Moment hierarchy for a Kitaev–Heisenberg-type model on a three-coordinated trigonal net, K = (1, 1), J = −0.2

Spins 1/2 with Pauli matrices σ = (X, Y, Z) sit on an infinite three-coordinated trigonal net. Its 3D cell has six sites (A1 to A6), and A6(0,1,−1) is A6 shifted by (0,1,−1) cells. Each cell's nine bonds form two symmetry classes:
class 1, K₁ = 1: x-bond A1–A2; y-bond A3–A5; z-bond A4–A6 (making dimers)
class 2, K₂ = 1: x-bonds A3–A4, A5–A6(0,1,−1); y-bonds A1–A4(1,0,0), A2–A6(0,1,0); z-bonds A1–A3, A2–A5(1,0,1) (making chains)
H = Σ K σᵞᵢσᵞⱼ + J Σ σᵢ·σⱼ counts each bond once, with J = −0.2. Here γ is the bond's own axis. Bound the ground-state energy per site, e.

Bounds and proved ranges are rounded outwards (lower ends down, upper ends up). Gaps and percentages come from the printed numbers.

Let k₁, k₂ be the means of ⟨σᵞσᵞ⟩ over each class and c₁, c₂ those of ⟨σ·σ⟩ over each class. Then e = 0.5 k₁ + k₂ − 0.1 c₁ − 0.2 c₂. A symmetry that permutes the bonds' axes permutes X, Y and Z with them, by a rotation that includes time reversal if the permutation is odd. One bond is diagonal in Bell states, with levels −0.4, −1.2, 0.8, 0.8. Term by term, e ≥ −(3/2) × 1.2 = −1.8000.

Any state bounds e from above. These repeat a unit along the given cell vectors, perhaps with commuting or disjoint gates on top, so that interval arithmetic can evaluate them on the infinite lattice.
optimized unit | repeated by | e ≤
twelve unentangled spins | (1,0,−1) (1,−1,1) (0,1,0) | −0.6 + 10⁻⁶
twelve spins with 18 commuting gates exp(−iθSᶻSᶻ), one a bond, in local axes | (1,0,−1) (1,−1,1) (0,1,0) | −0.8367
one 15-site and one 9-site cluster | (2,−1,2) (1,0,−1) (0,1,0) | −0.7891
one 15-site and one 9-site cluster joined by four 4-site, two 3-site and one 2-site gate | (2,−1,2) (1,0,−1) (0,1,0) | −0.8629

The matrix ⟨P†Q⟩ over any list of operators is positive semidefinite in every state. A ground state averaged over symmetries keeps its energy, so entries can be equated under translations and 12 point operations, and many vanish or coincide by spin symmetries and time reversal. Optimizing over the remaining entries, or moments, is a semidefinite program, whose dual certificate is verified in interval arithmetic. The list is centred on A1, with 1 included, and reach is the sum of an operator's sites' distances from the centre, in bonds. For example, with A1, A2, A4(1,0,0), A3 as sites 0 to 3, the matrix's real part includes
P \ Q | X₀ | X₁ | X₂ | iZ₀Y₂ | iZ₀Y₃
X₀ | 1 | k₁ | ⟨X₀X₂⟩ | k₂ | ⟨X₀X₂⟩
X₁ | k₁ | 1 | ⟨X₁X₂⟩ | 0 | 0
X₂ | ⟨X₀X₂⟩ | ⟨X₁X₂⟩ | 1 | −⟨X₀X₂⟩ | 0
iZ₀Y₂ | k₂ | 0 | −⟨X₀X₂⟩ | 1 | ⟨Y₂Y₃⟩
iZ₀Y₃ | ⟨X₀X₂⟩ | 0 | 0 | ⟨Y₂Y₃⟩ | 1

rung | operators added (how many) | moments | e ≥ | relative gap to −0.8629 | uncertified k₁, k₂, c₁, c₂ | seconds
1 | X, Y, Z to reach 1 (12); H's own bond strings to reach 1 (9) | 9 | −1.0393 | 20% | −0.58, −0.58, 0.58, 0.58 | <0.1
2 | X, Y, Z to reach 3 (66); H's own bond strings to reach 5 (63) | 477 | −1.0393 | 20% | −0.58, −0.58, 0.58, 0.58 | 0.1
3 | other Pauli strings on bonds to reach 3 (54) | 593 | −0.9608 | 11% | −0.55, −0.54, 0.48, 0.48 | 0.2
4 | products of spins two steps apart to reach 2 (81) | 1252 | −0.9475 | 9.8% | −0.54, −0.54, 0.48, 0.47 | 0.9
5 | three-spin products to reach 2 (81) | 1378 | −0.9423 | 9.2% | −0.54, −0.54, 0.46, 0.46 | 1
6 | other Pauli strings on bonds to reach 5 (126); three-spin products to reach 5 (324) | 4267 | −0.9239 | 7.1% | −0.53, −0.53, 0.45, 0.45 | 19
Three-spin products live on connected triples.

Starting from rung 5's −0.9423, each group of operators is either dropped or extended by one shell, and the extensions' gains were used to choose rung 6:
operators | e ≥ if dropped | next reach (how many) | moments | e ≥ if extended
X, Y, Z | −0.9585 | 4 (126) | 2141 | −0.9390
H's own bond strings | −0.9438 | 7 (135) | 2424 | −0.9384
other Pauli strings on bonds | −0.9552 | 5 (126) | 2103 | −0.9339
products of spins two steps apart | −0.9534 | not run | – | –
three-spin products | −0.9475 | 3 (243) | 1840 | −0.9331
Dropping X, Y, Z costs most, 0.0162 or 20% of that rung's gap. Of the extensions that were run, that of three-spin products gains most, 0.0092 or 12% of that rung's gap.

Rung 6 raises the −1.8000 found by hand to −0.9239, with a separate certificate that isn't printed. So −0.9239 ≤ e ≤ −0.8629, which is 0.2629 to 0.3239 below the unentangled state's −0.6. Diagonalizing 12 sites with periods (1,0,−1) (1,−1,1) (0,1,0) gives an uncertified −0.8773. Minimizing and maximizing a mean under rung 5 and e ≤ −0.8629 bounds it too.
symmetry-averaged mean | rung 6, uncertified | best trial state | proved range
k₁ | −0.526 | −0.485 | −0.819 to −0.178
k₂ | −0.526 | −0.488 | −0.639 to −0.314
c₁ | 0.449 | 0.434 | not run
c₂ | 0.448 | 0.443 | −0.193 to 0.675

At other values of J, rung 5 and a state with commuting gates, its repeating unit and angles chosen afresh for each row, give these bounds, beside the rung's uncertified means:
J | e ≥ | e ≤ | relative gap | k₁ | k₂ | c₁ | c₂
−0.8 | −1.4063 | −1.2489 | 13% | −0.49 | −0.49 | 0.56 | 0.56
−0.6 | −1.2425 | −1.1078 | 12% | −0.51 | −0.51 | 0.53 | 0.53
−0.4 | −1.0874 | −0.9695 | 12% | −0.52 | −0.52 | 0.50 | 0.50
0 | −0.8315 | −0.7204 | 15% | −0.55 | −0.55 | −0.55 | −0.55
0.2 | −1.2649 | −1.1212 | 13% | −0.54 | −0.54 | −1.52 | −1.52
0.6 | −2.1861 | −1.9449 | 12% | −0.53 | −0.53 | −1.54 | −1.54